Certifying the spin gap of a C₁₂H₁₂ non-Kekulé diradical with one square in the Pariser–Parr–Pople model

The molecule is C₁₂H₁₂, with the SMILES [CH2]C(=C)C=C1C(=C)C(C=C)=C1[CH2]. Its 12 carbons, numbered in that order, have one π orbital each, and the 12 bonds are 1–2–3, 4–5–6–7, 8–9–10, 11–12, 2–4, 5–11, 6–8 and 8–11. The Hamiltonian is H = −t Σ hᵢⱼ + U Σ nᵢ↑nᵢ↓ + Σ Vᵢⱼ(nᵢ − 1)(nⱼ − 1), where hᵢⱼ = Σσ (c†ᵢσ cⱼσ + h.c.) hops along a bond. Here t = 2.4 eV and U = 11.26 eV. The geometry is idealized as flat, with bonds of 1.4 Å, regular rings, radial bonds from the rings and 120° angles in the chains; 1–2–4–5, 2–4–5–6 and 11–8–9–10 are trans. The last sum has each pair of atoms once. At r Å apart, Vᵢⱼ is Ohno's form U/√(1 + (Ur/14.4)²) rounded to 0.01 eV, which at the shortest distances gives 7.59 eV at 1.40 Å, 6.11 eV at 1.98 Å and 5.31 eV at 2.39 Å.

For 12 π electrons in this finite lattice model, E(S) is the lowest energy with total spin S. Which spin lies lowest, and by how much?

Bounds are rounded outwards (lower ones down, upper ones up). Gaps and ratios come from the rounded numbers.

The Hückel levels are ±5.906, ±4.267, ±2.946, ±2.400, ±1.264 and 0 (twice) eV, so 12 free electrons leave an open shell, with two in the two orbitals at 0 eV. That level is spanned by |1⟩ − |3⟩ and |7⟩ − |8⟩ + |10⟩ + |12⟩, which share no atom. Atoms 1, 3, 4, 6, 9 and 11 form one sublattice, against six in the other, so Ovchinnikov's rule suggests S = 0. The table has the first four of the seven possible spins.

S | multiplets | free electrons | E(S) ≤ (Lanczos vector)
0 | 226,512 | −33.57 | −23.833
1 | 382,239 | −33.57 | −23.782
2 | 196,625 | −31.04 | −22.053
3 | 44,044 | −26.24 | −18.679

The trial states suggest Δ = E(1) − E(0) ≈ 0.051 eV, but a positive lower bound on Δ needs a lower bound on E(1) above −23.833 eV. We minimize ⟨H⟩ over moments for which ⟨A†B⟩ is a positive semidefinite matrix, and verify the dual solution in interval arithmetic. The sector enters as ⟨A†Z⟩ = 0 for Z = Σnᵢ − 12 and the total Sᶻ − S and S⁺, which annihilate a multiplet's top state. Moments are averaged over particle–hole conjugation. Rung 0 draws A and B from 1, cᵢσ, nᵢ, nᵢ↑nᵢ↓, cᵢ↑cᵢ↓ and the spins Sᵢ, and each later rung adds a family, all together with adjoints, spin-rotated images and i ↔ j.

rung | added | moments | seconds | E(0) ≥ | E(1) ≥ | Δ ≥ | Δ ≤
0 | – | 312 and 552 | 0.4 | −33.566 | −33.566 | −9.733 | 9.784
1 | nᵢ↓cᵢ↑ on the 12 atoms | 408 and 750 | 0.8 | −28.721 | −28.286 | −4.453 | 4.939
2 | c†ᵢσ cⱼσ′ and cᵢσ cⱼσ′ on the 12 bonds | 867 and 1850 | 5.9 | −25.877 | −25.486 | −1.653 | 2.095
3 | Sᶻᵢcⱼ↑ + S⁻ᵢcⱼ↓ on the 12 bonds | 1205 and 2526 | 13 | −25.075 | −24.910 | −1.077 | 1.293
4 | nᵢcⱼ↑ on the 12 bonds | 1739 and 3609 | 35 | −24.740 | −24.545 | −0.712 | 0.958

No rung proves Δ > 0: the last leaves 0.763 eV between the bounds on E(1), which is 15 times the expected gap. The differences of each rung's two lower bounds, 0.435, 0.391, 0.165 and 0.195 eV from rung 1 on, are only estimates. At rung 2, a rotation-invariant mixture with only ⟨S²⟩ ≥ 2 has 867 moments and gives E(1) ≥ −25.883 eV, a loss of 0.397 eV. Keeping Sᶻ = 1 but dropping the condition on S⁺ gives −25.513 eV, a loss of 0.027 eV.

Some uncertified moments at rung 4, beside the trial states', are:

moment | S = 0, optimum | S = 0, trial | S = 1, optimum | S = 1, trial
⟨Sᶻ₁⟩ | 0.000 | 0.000 | 0.285 | 0.290
⟨Sᶻ₂⟩ | 0.000 | 0.000 | −0.053 | −0.060
⟨Sᶻ₃⟩ | 0.000 | 0.000 | 0.272 | 0.274
⟨Sᶻ₄⟩ | 0.000 | 0.000 | 0.025 | −0.006
⟨Sᶻ₅⟩ | 0.000 | 0.000 | 0.004 | −0.001
⟨Sᶻ₆⟩ | 0.000 | 0.000 | −0.029 | −0.049
⟨Sᶻ₇⟩ | 0.000 | 0.000 | 0.143 | 0.151
⟨Sᶻ₈⟩ | 0.000 | 0.000 | 0.133 | 0.189
⟨h₁₂⟩ | 1.179 | 1.198 | 1.178 | 1.206
⟨h₂₃⟩ | 1.195 | 1.233 | 1.203 | 1.244
⟨h₂₄⟩ | 0.861 | 0.747 | 0.831 | 0.713
⟨h₄₅⟩ | 1.449 | 1.529 | 1.440 | 1.555
⟨h₅₆⟩ | 0.732 | 0.625 | 0.719 | 0.609
⟨h₅,₁₁⟩ | 0.738 | 0.635 | 0.725 | 0.618
⟨h₆₇⟩ | 1.445 | 1.516 | 1.449 | 1.524
⟨h₆₈⟩ | 0.840 | 0.804 | 0.835 | 0.806
electrons per orbital at −2.400 | 1.916 | 1.907 | 1.915 | 1.909
electrons per orbital at −1.264 | 1.867 | 1.824 | 1.800 | 1.841
electrons per orbital at 0.000 | 1.000 | 1.000 | 1.000 | 1.000
electrons per orbital at 1.264 | 0.133 | 0.176 | 0.199 | 0.159

For the plain Hubbard model on the same graph, in units of t, the first rungs give these lower bounds on Δ.

model | E(0) ≤ | E(1) ≤ | difference | rung 1 | rung 2 | rung 3
Hubbard, U = 1t | −11.428 | −11.419 | 0.009 | −0.168 | −0.166 | −0.066
Hubbard, U = 2t | −9.361 | −9.339 | 0.022 | −0.484 | −0.450 | −0.170
Hubbard, U = 4t | −6.490 | −6.457 | 0.033 | −0.925 | −0.830 | −0.304